A Delsarte–Yudin test of the harmonic frame {0, 1, 3, 7, 8, 10} modulo 14 as a ground state of 1/r⁶ on ℂP⁵

N = 14 pure states of a system with 6 levels act as classical particles. Unit vectors x and y have the distance r = √(1 − |⟨x,y⟩|²). The energy E sums 1/r⁶ over all 91 pairs, and E₀ is its minimum. The candidate is the states with amplitudes ω^(ja)/√6, where ω = exp(2πi/14), a runs over 0, 1, 3, 7, 8, 10, and j = 0, …, 13.

Bounds are rounded outwards (lower ones down, upper ones up). Unlike other decimals, differences from a bound (also as percentages) use its printed value.

Among the a, the differences 1, 2, …, 7 modulo 14 occur 2, 2, 2, 2, 2, 2, 6 times. So |Σ ω^(ja)|² = 0, 8, 0, 8, 0, 8, 0 for j = 1, …, 7, and dividing by 36 gives the squared overlaps.

With t = |⟨x,y⟩|², a pair has f(t) = 1/(1 − t)³. The zonal polynomials of ℂP⁵ are P₁ = (6t − 1)/5, P₂ = (28t² − 14t + 1)/15, P₃ = (120t³ − 108t² + 24t − 1)/35, … Decimals are calculated from unrounded values, and then rounded.
t | partners n | f | P₁ | P₂ | P₃
0 | 7 | 1 | −1/5 | 1/15 | −1/35
2/9 | 6 | 729/343 | 1/15 | −59/1215 | 11/1215
So E/N = ½ Σ n f = 6775/686. The candidate's structure factors S_k = 1 + Σ n P_k are S₁ = 0, S₂ = 476/405, S₃ = 346/405, so it's a 1-design. Any configuration's S_k are sums of squares, and for h = Σ c_k P_k,
2E/N = 14c₀ − h(1) + Σ n (f − h) + Σ_(k≥1) c_k S_k.
A bound needs h ≤ f and c₁, c₂, … ≥ 0.

Interpolating f at its own 0, 2/9, 2/9 gives Newton coefficients 1, 1737/343, 33858/2401, and h = 67001/33614 + (17970/2401) P₁ + (253935/33614) P₂. It proves E₀/N ≥ 5.436, and misses the candidate by (c₂S₂)/2 ≈ 4.44.

With S₁ = 0 the 13 partners have the mean t = 4/39, so Jensen's inequality suggests a tangent there. At t = 4/39, f = 59319/42875 and f′ = 4.625, so the tangent is h = 1.68 + 3.8541 P₁. The slack f − h = (1521/1500625)(t − 4/39)²(8518 − 11856t + 4563t²)/(1 − t)³ is nonnegative on [0, 1). Hence E₀/N ≥ (14c₀ − h(1))/2 ≈ (14 × 1.68 − 237276/42875)/2, and
8.992 ≤ E₀/N ≤ 9.877.

These bounds differ by 0.885, which is 14% of the 6.37 saved over random positions. Of the slack, 36.0% comes from t = 0 and 64.0% from t = 2/9. The candidate is not a ground state: numerical descent reaches a verified E/N ≤ 8.994, which is below the candidate's E/N by 0.882, or over 99% of the gap. So 8.992 ≤ E₀/N ≤ 8.994.